The low levels of the bare nuclei of B₂H₂ with one electron, B₂H₂¹¹⁺

Nuclei 1–4, of charges 1, 5, 5, 1, are fixed on the z axis at 0, 2.2, 5.05 and 7.25. An electron in ℝ³, at distances r₁, …, r₄ from them, has H = −½Δ − 1/r₁ − 5/r₂ − 5/r₃ − 1/r₄ in atomic units. Which levels lie below −4.5, and in what order?

Bounds are rounded outwards (lower ones down, upper ones up), with the filled levels and the nuclear repulsion rounded down. Gaps come from the printed bounds.

The point group D∞h makes the sites within {1,4} and {2,3} equivalent. Sectors with axial angular momentum 0, 1, 2 are σ, π, δ, and g or u is the parity; πu and πg are 2-fold. The second level of σg is called 2σg. One s orbital on each of the 4 sites spans 2×σg and 2×σu, and the 12 p orbitals span 2×σg, 2×σu, 2×πu and 2×πg.

The table gives the distances Rᵢⱼ and, from their unrounded values, the potential of the other charges Zⱼ and ⟨H⟩ (rounded up) in each nucleus's own 1s orbital.
site | to 1 | to 2 | to 3 | to 4 | Σ Zⱼ/Rᵢⱼ | 1s energy
1 | 0 | 2.2 | 5.05 | 7.25 | 3.40 | −3.81
2 | 2.2 | 0 | 2.85 | 5.05 | 2.41 | −14.9

By Birman–Schwinger, the levels below −(3)²/2 are as many as the eigenvalues above 3 of Σ ZᵢPᵢₙ/n, where Zᵢ is site i's charge and Pᵢₙ projects on its shell n of Sturmians (hydrogen orbitals with exponent 3) in the inner product of −½Δ + 4.5. Past shell N, replacing 1/n by 0 can only lower that count, and by 1/(N+1) only raise it. The larger count is finite once 12/(N+1) < 3, from N = 4 on. Interval arithmetic gives these numbers of levels in each sector, and of states in all:
N | σg | σu | πu | πg | others | states | time
2 | ≥1 | ≥1 | ≥0 | ≥0 | ≥0 | ≥2 | 7 ms
3 | ≥1 | ≥1 | ≥0 | ≥0 | ≥0 | ≥2 | 7 ms
4 | 2–7 | 1–6 | 0–3 | 0–3 | 0–2 | 3–29 | 20 ms
6 | 2–3 | 2–3 | 1 | 0–1 | 0 | 6–10 | 30 ms
8 | 3 | 3 | 1 | 1 | 0 | 10 | 40 ms
Once angular momentum 3 has no level, the centrifugal term empties all higher ones. So exactly 10 states, not counting spin, lie below −4.5.

Moving the exponent from 3 until a count changes encloses each level E.
level | N=4 (70 ms) | N=8 (90 ms) | N=20 (0.8 s) | functions | last gap/(−E)
1σg | [−20.5, −12.5] | [−16.8, −13.0] | [−15.14, −14.59] | 420 | 4%
2σg | [−7.72, −5.14] | [−6.50, −5.92] | [−6.240, −6.173] | 420 | 1%
3σg | [−7.67, −3.69] | [−5.84, −4.80] | [−5.41, −5.27] | 420 | 3%
1σu | [−20.5, −12.5] | [−16.8, −13.0] | [−15.14, −14.59] | 420 | 4%
2σu | [−7.67, −3.82] | [−6.02, −4.80] | [−5.462, −5.378] | 420 | 2%
3σu | [−7.57, −3.53] | [−5.75, −4.72] | [−5.4, −5.2] | 420 | 4%
1πu | [−7.62, −3.88] | [−5.82, −5.14] | [−5.559, −5.525] | 380 | 0.6%
1πg | [−7.61, −3.37] | [−5.74, −4.88] | [−5.429, −5.387] | 380 | 0.8%
Of 22 pairs of levels in different sectors, these columns order 8, 11 and 16. N = 20 proves (1σg, 1σu, overlapping) < 2σg < 1πu < (2σu, 1πg, 3σg, 3σu, not fully ordered).

The counts are also what Lehmann's method needs. If (H−λ)(H+4.5) is negative on the span of m independent trial functions of a sector, the top m of its counted levels lie above λ. With Ritz's upper bounds, even-tempered s, p, d and f Gaussians of that symmetry give
1σg in [−14.90823, −14.90787], 2σg in [−6.2112, −6.2088] and 3σg in [−5.3450, −5.3438] (124 functions, 3.3 s);
1σu in [−14.90790, −14.90755], 2σu in [−5.41751, −5.41676] and 3σu in [−5.3175, −5.3163] (124 functions, 3.3 s);
1πg in [−5.41758, −5.41675] (56 functions, 3.1 s).
Taking the better of each pair of bounds, (1σg, 1σu, overlapping) < 2σg < 1πu < (1πg, 2σu, overlapping) < 3σg < 3σu. Still, 1σg is the lowest, as the ground state has no node.

With 12 electrons, as in B₂H₂ at this fixed geometry, dropping their repulsion and filling these levels bounds the total energy below by −4(14.91) − 2(6.212) − 4(5.559) − 2(5.418) + 15.43 (nuclear repulsion) ≥ −89.71.

With all lengths times 0.5, N = 20 gives 1σg in [−17.50, −17.32], 1σu in [−17.30, −17.12], 2σg in [−8.875, −8.826], 1πu in [−7.9635, −7.9591], 1πg in [−6.7886, −6.7799], 2σu in [−7.158, −7.114], 3σg in [−7.264, −7.205] and 3σu in [−5.295, −5.235]. So on the way 1πg crosses 3σg and 2σu crosses 3σg.